Two-electron density-matrix bounds for HNSH, (9e, 8o)

The model geometry is planar Cs, with these bond lengths in Å: N–S 1.65; N–H1 1.03; S–H2 1.36. Angles: H1–N–S 104°, H2–S–N 97°. Dihedral: H1–N–S–H2 180°. H is the Coulomb Hamiltonian of 9 electrons in the 8 natural orbitals of a ²A″ CASSCF/cc-pVDZ solution, with 8 inner orbitals (7 a′, 1 a″) kept full. This finite model is defined by its integrals in double precision, and its lower bounds say nothing about the continuum.

Orbitals (Cs labels; main atomic weights):
1 (a″): π(N–S); S 3p 81%, N 2p 19%
2 (a′): σ(N–H1, S–H2); S 3p 36%, N 2p 22%, H2 1s 21%
3 (a′): σ(N–H1, S–H2); N 2p 36%, H1 1s 22%, S 3p 19%
4 (a′): σ(N–S); N 2p 51%, S 3p 43%
5 (a″): π*(N–S); N 2p 79%, S 3p 20%
6 (a′): σ*(N–S); S 3p 45%, N 2p 33%
7 (a′): σ*(S–H2); H2 1s 39%, S 3p 30%
8 (a′): σ*(N–H1); H1 1s 48%, N 2p 20%

The determinant Φ with occupations |22221000⟩ and unpaired spins up lies at −453.0833 hartree. E is H's lowest doublet eigenvalue, in millihartree (mEh) from there, and −E will be called the correlation energy. How closely does each positivity condition bound E, and what does it forbid?

Energy bounds are rounded outwards (lower ones down, upper ones up). The gaps and percentages that follow come from the printed numbers, and are rounded down where marked ≥.

⟨H⟩ is linear in the one- and two-electron density matrices (the moments), so its minimum under conditions that every state obeys is a lower bound, here certified in interval arithmetic. The minimizing moments are called the optimum. With annihilators a, occupations n = a†a and their total N, ⟨B†B⟩ ≥ 0 for any linear combination B of monomials aa (D), a†a† (Q) or a†a (G). For aaa (T1) or a†aa (T2), the three-electron terms cancel in ⟨B†B + BB†⟩ ≥ 0. With S_z = S = 1/2, the sum rules are ⟨X(N↑ − 5)⟩ = ⟨X(N↓ − 4)⟩ = ⟨XS₊⟩ = 0 for X = 1 or a†a. They fix 10 ↑↑, 20 ↑↓ and 6 ↓↓ electron pairs, and 3, 12 and 6 hole pairs. The 1,596 distinct moments fill blocks of these sizes.
operators | A′ | A″
D, Q, ΔS_z = 0 | 40 | 24
D, Q, ΔS_z = ±1 | 16 | 12
G, ΔS_z = 0 | 80 | 48
G, ΔS_z = ±1 | 40 | 24
T1, ΔS_z = ±1/2 | 120 | 104
T1, ΔS_z = ±3/2 | 26 | 30
T2, ΔS_z = ±1/2 | 408 | 328
T2, ΔS_z = ±3/2 | 120 | 104

H couples Φ by V = 127 mEh to a function with occupations |12212100⟩ that lies Δ = 1085 above it, so those two alone reach about Δ/2 − √(V² + Δ²/4) = −15. Full CI (1,148 ²A″ functions) gives a state Ψ with the leading weights |22221000⟩ 0.952, |12212100⟩ 0.0096, |22201200⟩ 0.0086, |21121011⟩ 0.0061, |22021002⟩ 0.0031, |22021020⟩ 0.0025 and occupations 1.987, 1.978, 1.973, 1.965, 1.012, 0.036, 0.025, 0.023. Ψ proves E ≤ −76.908 and is numerically exact, so a lower bound's gap to that is its own slack. Among cheaper upper bounds, CISD (146 functions) gives −73.8, CISDT (484 functions) gives −74.5 and CISDTQ (900 functions) gives −76.853, with excitations counted by orbital occupations.

In the ladder, Pauli caps each spin orbital at one electron. An eigenvalue is the least value of a condition's mean square over B with coefficients of norm 1, and the last column has those below −10⁻⁵ of the next two conditions, at each optimum.
conditions | E ≥ | gap | gap over −E | seconds | eigenvalues
D | −5961 | 5884.092 | 7651% | 1.8 | Q −3.5, G −16
D+Pauli | −3959 | 3882.092 | 5048% | 1.4 | Q −1.0, G −6.4
DQ | −586 | 509.092 | 662% | 1.6 | G −1.8, T1 −0.41
DG | −86.04 | 9.132 | 12% | 2.3 | Q −0.018, T1 −0.015
DQG | −82.92 | 6.012 | 7.8% | 3.1 | T1 −0.0042, T2 −0.0072
DQG+T1 | −78.738 | 1.830 | 2.4% | 5.4 | T2 −0.0027
DQG+T2 | −77.126 | 0.218 | 0.28% | 37 | –
DQG+T1+T2 | −77.125 | 0.217 | 0.28% | 38 | –

D alone lets orbital 3 [σ(N–H1, S–H2)] hold 4.16 electrons, and Pauli closes 34% of the D gap.

The D+Pauli optimum violates Q, for example on orbitals 2, 3 [σ(N–H1, S–H2)]. Take B₁ = a†₃↑a†₃↓ and B₂ = a†₂↑a†₂↓.
rounded mean of | Ψ | D+Pauli
B₁†B₁ = (1−n₃↑)(1−n₃↓) = 1 − n₃↑ − n₃↓ + n₃↑n₃↓ | 0.006 | 0.242
B₂†B₂ = (1−n₂↑)(1−n₂↓) = 1 − n₂↑ − n₂↓ + n₂↑n₂↓ | 0.004 | −0.163
B₁†B₂ = a₃↓a₃↑a†₂↑a†₂↓ = a†₂↑a†₂↓a₃↓a₃↑ | 0.005 | −0.905
The last column's −0.163 for B₂ is already impossible, and the cross term makes it worse. For B = B₁ + B₂, ⟨B†B⟩ = 0.242 − 0.163 − 2×0.905 = −1.731, against 0.020 in Ψ. In all, Q closes 87% of the D+Pauli gap. Imposing this 2×2 block alone gives E ≥ −3778, or 5.4% of the gain from Q. All of Q on these 2 orbitals gives E ≥ −3457, or 15% of that gain.

The DQ optimum violates G, for example on orbitals 3 [σ(N–H1, S–H2)], 6 [σ*(N–S)] and 7 [σ*(S–H2)]. Take B₁ = a†₇↑a₆↓ and B₂ = a†₃↑a₆↓.
rounded mean of | Ψ | DQ
B₁†B₁ = n₆↓(1−n₇↑) = n₆↓ − n₆↓n₇↑ | 0.016 | 0.004
B₂†B₂ = (1−n₃↑)n₆↓ = n₆↓ − n₃↑n₆↓ | 0.001 | −0.018
B₁†B₂ = −n₆↓a†₃↑a₇↑ | 0.000 | −0.178
The last column's −0.018 for B₂ is already impossible, and the cross term makes it worse. For B = B₁ + B₂, ⟨B†B⟩ = 0.004 − 0.018 − 2×0.178 = −0.370, against 0.017 in Ψ. In all, G closes 99% of the DQ gap. Imposing this 2×2 block alone gains next to nothing. All of G on these 3 orbitals gives E ≥ −581, or 1.0% of the gain from G.

The DG optimum violates Q, for example on orbitals 4 [σ(N–S)] and 6 [σ*(N–S)]. Take B₁ = a†₆↑a†₆↓ and B₂ = a†₄↑a†₄↓.
rounded mean of | Ψ | DG
B₁†B₁ = (1−n₆↑)(1−n₆↓) = 1 − n₆↑ − n₆↓ + n₆↑n₆↓ | 0.9740 | 0.9724
B₂†B₂ = (1−n₄↑)(1−n₄↓) = 1 − n₄↑ − n₄↓ + n₄↑n₄↓ | 0.0094 | 0.0085
B₁†B₂ = a₆↓a₆↑a†₄↑a†₄↓ = a†₄↑a†₄↓a₆↓a₆↑ | −0.0928 | −0.0997
In the last column the cross term's size exceeds the Cauchy–Schwarz limit √(0.9724×0.0085) = 0.0909. For B = B₁ + 8B₂, ⟨B†B⟩ = 0.9724 + 64×0.0085 − 16×0.0997 = −0.0788, against 0.0908 in Ψ. In all, Q closes 34% of the DG gap. Imposing this 2×2 block alone gives E ≥ −85.98, or 1.9% of the gain from Q. All of Q on these 2 orbitals gives E ≥ −85.97, or 2.2% of that gain.

The DQG optimum violates T1, for example on orbitals 1 [π(N–S)], 2, 3 [σ(N–H1, S–H2)], 7 [σ*(S–H2)] and 8 [σ*(N–H1)]. Take B₁ = a₈↑a₂↓a₁↓, B₂ = a₇↑a₂↓a₁↓ and B₃ = a₇↑a₃↓a₁↓ (braces are anticommutators).
rounded mean of | Ψ | DQG
{B₁†, B₁} = n₁↓n₂↓n₈↑ + (1−n₁↓)(1−n₂↓)(1−n₈↑) = 1 − n₁↓ − n₂↓ − n₈↑ + n₁↓n₂↓ + n₁↓n₈↑ + n₂↓n₈↑ | 0.0077 | 0.0057
{B₂†, B₂} = n₁↓n₂↓n₇↑ + (1−n₁↓)(1−n₂↓)(1−n₇↑) | 0.0069 | 0.0039
{B₃†, B₃} = n₁↓n₃↓n₇↑ + (1−n₁↓)(1−n₃↓)(1−n₇↑) | 0.0069 | 0.0037
{B₁†, B₂} = [n₁↓n₂↓ − (1−n₁↓)(1−n₂↓)]a†₈↑a₇↑ = −(1 − n₁↓ − n₂↓)a†₈↑a₇↑ | −0.0009 | −0.0007
{B₁†, B₃} = [n₁↓ + (1−n₁↓)]a†₂↓a†₈↑a₇↑a₃↓ = a†₂↓a†₈↑a₇↑a₃↓ | −0.0044 | −0.0031
{B₂†, B₃} = [n₁↓n₇↑ − (1−n₁↓)(1−n₇↑)]a†₂↓a₃↓ = −(1 − n₁↓ − n₇↑)a†₂↓a₃↓ | −0.0034 | −0.0039
For B = B₁ + 2B₂ + 2B₃, the last column gives ⟨B†B + BB†⟩ = 0.0057 + 4×0.0039 + 4×0.0037 − 4×0.0007 − 4×0.0031 − 8×0.0039 = −0.0103, against 0.0145 in Ψ. In all, T1 closes 70% of the DQG gap. Imposing this 3×3 block alone gains next to nothing. All of T1 on these 5 orbitals gives E ≥ −82.75, or 4.1% of the gain from T1.

The DQG optimum violates T2, for example on orbitals 4 [σ(N–S)], 6 [σ*(N–S)] and 8 [σ*(N–H1)]. Take B₁ = a†₈↑a₆↓a₄↓ and B₂ = a†₆↑a₆↓a₄↓.
rounded mean of | Ψ | DQG
{B₁†, B₁} = n₄↓n₆↓(1−n₈↑) + (1−n₄↓)(1−n₆↓)n₈↑ = n₈↑ + n₄↓n₆↓ − n₄↓n₈↑ − n₆↓n₈↑ | 0.0014 | 0.0006
{B₂†, B₂} = n₄↓(1−n₆↑)n₆↓ + (1−n₄↓)n₆↑(1−n₆↓) | 0.0017 | 0.0005
{B₁†, B₂} = −[n₄↓n₆↓ − (1−n₄↓)(1−n₆↓)]a†₆↑a₈↑ = (1 − n₄↓ − n₆↓)a†₆↑a₈↑ | −0.0006 | −0.0013
In the last column the cross term's size exceeds the Cauchy–Schwarz limit √(0.0006×0.0005) = 0.0005. For B = B₁ + B₂, ⟨B†B + BB†⟩ = 0.0006 + 0.0005 − 2×0.0013 = −0.0015, against 0.0019 in Ψ. In all, T2 closes 96% of the DQG gap. Imposing this 2×2 block alone gains next to nothing. All of T2 on these 3 orbitals gives E ≥ −82.90, or 0.3% of the gain from T2.

The DQG+T1 optimum violates T2, for example on orbitals 1 [π(N–S)], 3 [σ(N–H1, S–H2)], 4 [σ(N–S)], 5 [π*(N–S)] and 6 [σ*(N–S)]. Take B₁ = a†₁↑a₆↓a₅↓, B₂ = a†₁↑a₆↓a₁↓, B₃ = a†₁↑a₄↓a₁↓ and B₄ = a†₁↑a₃↓a₁↓.
rounded mean of | Ψ | DQG+T1
{B₁†, B₁} = (1−n₁↑)n₅↓n₆↓ + n₁↑(1−n₅↓)(1−n₆↓) = n₁↑ − n₁↑n₅↓ − n₁↑n₆↓ + n₅↓n₆↓ | 0.97417 | 0.97242
{B₂†, B₂} = (1−n₁↑)n₁↓n₆↓ + n₁↑(1−n₁↓)(1−n₆↓) | 0.00714 | 0.00774
{B₃†, B₃} = (1−n₁↑)n₁↓n₄↓ + n₁↑(1−n₁↓)(1−n₄↓) | 0.00464 | 0.00479
{B₄†, B₄} = (1−n₁↑)n₁↓n₃↓ + n₁↑(1−n₁↓)(1−n₃↓) | 0.00064 | 0.00158
{B₁†, B₂} = [(1−n₁↑)n₆↓ − n₁↑(1−n₆↓)]a†₅↓a₁↓ = −(n₁↑ − n₆↓)a†₅↓a₁↓ | −0.00098 | −0.00324
{B₁†, B₃} = [(1−n₁↑) + n₁↑]a†₅↓a†₆↓a₄↓a₁↓ = a†₅↓a†₆↓a₄↓a₁↓ | 0.06352 | 0.06678
{B₁†, B₄} = [(1−n₁↑) + n₁↑]a†₅↓a†₆↓a₃↓a₁↓ = a†₅↓a†₆↓a₃↓a₁↓ | −0.00776 | −0.00922
{B₂†, B₃} = [(1−n₁↑)n₁↓ − n₁↑(1−n₁↓)]a†₆↓a₄↓ = −(n₁↑ − n₁↓)a†₆↓a₄↓ | −0.00117 | −0.00126
{B₂†, B₄} = [(1−n₁↑)n₁↓ − n₁↑(1−n₁↓)]a†₆↓a₃↓ = −(n₁↑ − n₁↓)a†₆↓a₃↓ | 0.00015 | 0.00011
{B₃†, B₄} = [(1−n₁↑)n₁↓ − n₁↑(1−n₁↓)]a†₄↓a₃↓ = −(n₁↑ − n₁↓)a†₄↓a₃↓ | −0.00041 | −0.00023
For B = B₁ − 2B₂ − 14B₃ + 4B₄, the last column gives ⟨B†B + BB†⟩ = 0.97242 + 4×0.00774 + 196×0.00479 + 16×0.00158 + 4×0.00324 − 28×0.06678 − 8×0.00922 − 56×0.00126 − 16×0.00011 + 112×0.00023 = −0.00970, against 0.06369 in Ψ. In all, T2 closes 88% of the DQG+T1 gap. Imposing this 4×4 block alone gains next to nothing. All of T2 on these 5 orbitals gives E ≥ −78.735, or 0.2% of the gain from T2.

The optima's moments, here and above, are uncertified. In this selection, n with no arrow counts both spins, and S is an orbital's spin.
rounded mean of | Ψ | DQG+T1+T2 | DQG+T1 | DQG | DQ
n₁ | 1.987 | 1.987 | 1.986 | 1.982 | 1.372
n₂ | 1.978 | 1.978 | 1.978 | 1.977 | 1.497
n₃ | 1.973 | 1.973 | 1.971 | 1.971 | 1.380
n₄ | 1.965 | 1.964 | 1.963 | 1.961 | 1.518
n₅ | 1.012 | 1.012 | 1.013 | 1.014 | 0.999
n₆ | 0.036 | 0.036 | 0.039 | 0.041 | 0.653
n₇ | 0.025 | 0.025 | 0.026 | 0.027 | 0.798
n₈ | 0.023 | 0.024 | 0.024 | 0.026 | 0.782
a†₆↑a†₆↓a₄↓a₄↑ | −0.093 | −0.093 | −0.096 | −0.097 | −0.167
a†₈↑a†₈↓a₃↓a₃↑ | −0.057 | −0.057 | −0.057 | −0.064 | −0.030
a†₇↑a†₇↓a₃↓a₃↑ | −0.051 | −0.051 | −0.052 | −0.054 | −0.053
S₄·S₆ | −0.009 | −0.009 | −0.010 | −0.011 | 0.005
S₂·S₃ | −0.007 | −0.007 | −0.005 | −0.005 | 0.084

So −77.125 ≤ E ≤ −76.908. CISD provably holds at least 73.8/82.92 ≥ 89.0% of the correlation energy by DQG, and 73.8/77.125 ≥ 95.6% by DQG+T1+T2.